Bounds on the magnetization of the Kondo–Heisenberg model on the diamond chain with flux π at n = 1/2

Spin-½ electrons move on an infinite one-dimensional lattice with sites A, B and C in each cell. Each site i also has a localized spin ½, labelled i′. Each cell's bonds, with the far end's cell offset in brackets, are A–B, A–C, B–A(1), with t = 1; C–A(1), with t = −1. Coordination numbers are 4 for A, and 2 for B and C.

  H = Σ_bonds [−t T_ij + J′ S_i′·S_j′] + Σ_sites J_K S_i·S_i′,

with T_ij = Σ_σ (c†_iσ c_jσ + h.c.), n_i = n_i↑ + n_i↓ and S_i the spin at i. Here J′ = 0.2 and J_K = −2. There are n = 1/2 electrons per site, or 3/2 per cell. Let m be twice the total Sᶻ per site, and e(m) the lowest energy per site at that m. How large can m be in a ground state, with and without a field term −b m?

Bounds are rounded outwards (lower ones down, upper ones up), and the lines' intercepts down; a tiny safety margin can shift even round values. Percentages come from the printed numbers, and the percentage of saturation is rounded up.

Lower bounds come from Anderson's argument. In a symmetry-averaged state equivalent terms have equal means, so one cell of H − μ Σ n_i − 2bSᶻ has the same mean as any cluster operator h with the same total coefficient for each type of term. That mean is at least the lowest level of h over all particle numbers. The equivalent sites are B ~ C. Symmetries may change signs of c, so within a type a hopping on a bond of opposite t counts with a minus sign. The coefficients are optimized on the sites A0 B0 A1, and then on A0 B0 C0 A1, there with T_ij and S_i·S_j allowed on further pairs, in 0.4 s a point. Sites are named by position, so B1 is site B of cell 1. Upper bounds are from matrix-product states of bond dimension up to 56. The gap between the two is given relative to the energy 0.933 that the lowest trial state gains over uncorrelated sites, filled at random so as to minimize just the on-site terms. These have energy −0.250.

At m = 1/6, with sites numbered from 1 as listed, the coefficients on three sites, at μ = −2.792 and b = 0.036, round to
  h = −4(T_12 + T_23)/2 − 2(S_1·S_1′ + S_3·S_3′)/2 − 4 S_2·S_2′ + 0.8(S_1′·S_2′ + S_2′·S_3′)/2 + 2.792(n_1 + n_3)/2 + 5.584 n_2 − 0.072(Sᶻ_1 + Sᶻ_3)/2 − 0.072(Sᶻ_1′ + Sᶻ_3′)/2 − 0.144 Sᶻ_2 − 0.144 Sᶻ_2′.
With 0, 1, 2, … electrons the lowest levels are about −0.40, −0.644, −0.644, 0.57, 2.19, 8.56, 16.35. The proved minimum gives e ≥ [−0.6443 − 2.792 × 1.5 + 0.036 × 0.5]/3 ≥ −1.605.

At m = 7/6, the coefficients on three sites, at μ = −2.16 and b = 0.37, round to
  h = −4(T_12 + T_23)/2 − 2(S_1·S_1′ + S_3·S_3′)/2 − 4 S_2·S_2′ + 0.8(S_1′·S_2′ + S_2′·S_3′)/2 + 2.16(n_1 + n_3)/2 + 4.32 n_2 − 0.74(Sᶻ_1 + Sᶻ_3)/2 − 0.74(Sᶻ_1′ + Sᶻ_3′)/2 − 1.48 Sᶻ_2 − 1.48 Sᶻ_2′.
The levels are about −0.91, −2.287, −2.285, −1.56, −0.06, 4.63, 12.05. The proved minimum gives e ≥ [−2.2869 − 2.16 × 1.5 + 0.37 × 3.5]/3 ≥ −1.411.

The table's other lower bounds, including all those on 4 sites, come from separate certificates that are not shown. Unless stated otherwise, what follows uses the better lower bound in each row. Full polarization is m = 3/2. Each certificate holds at every m, as a line of slope b below e(m).
m | lower bound, 3 sites | lower bound, 4 sites | upper bound | gap | the better bound's line
0 | −1.607 | −1.231 | −1.180 | 5.5% | −1.231
1/6 | −1.605 | −1.231 | −1.180 | 5.5% | −1.231
1/2 | −1.574 | −1.230 | −1.183 | 5.0% | −1.242 + 0.023m
5/6 | −1.510 | −1.214 | −1.146 | 7.3% | −1.257 + 0.051m
7/6 | −1.411 | −1.187 | −1.055 | 14% | −1.315 + 0.109m
3/2 | −1.127 | −1.127 | −0.849 | 30% | –
At full polarization any large enough b will do, so no line is listed.

Without a field, no line may lie above a trial energy at the ground state's m. Here the state with m = 1/2 reaches −1.183, so m ≤ (−1.183 + 1.315)/0.109 ≤ 1.22. That is 82% of saturation at most. By convexity and spin reversal e(0) is the minimum, so full polarization costs at least −1.127 + 1.183 = 0.056 and at most −0.849 + 1.231 = 0.382 per site. To beat the state with m = 1/2, saturation needs b ≥ (−1.127 + 1.183) ≥ 0.056.

In a field, m minimizes e − bm. A line a + sm and a trial value Φ of e − bm then require a + (s − b)m ≤ Φ.
  At b = 0.02 the state with m = 1/2 reaches −1.193, so m ≤ (−1.193 + 1.315)/(0.109 − 0.02) ≤ 1.38.
  At b = 0.04, 0.06 or 0.08 the table's lines give no useful limit on m.

Convexity also brackets the field that holds a given m between chords (lower limits under 0.01 are left out):
  m = 1/6: b ≤ (−1.146 + 1.231)/(2/3) ≤ 0.13
  m = 1/2: b ≤ (−1.146 + 1.230)/(1/3) ≤ 0.26
  m = 5/6: b ≤ (−1.055 + 1.214)/(1/3) ≤ 0.48
  m = 7/6: b ≤ (−0.849 + 1.187)/(1/3) ≤ 1.02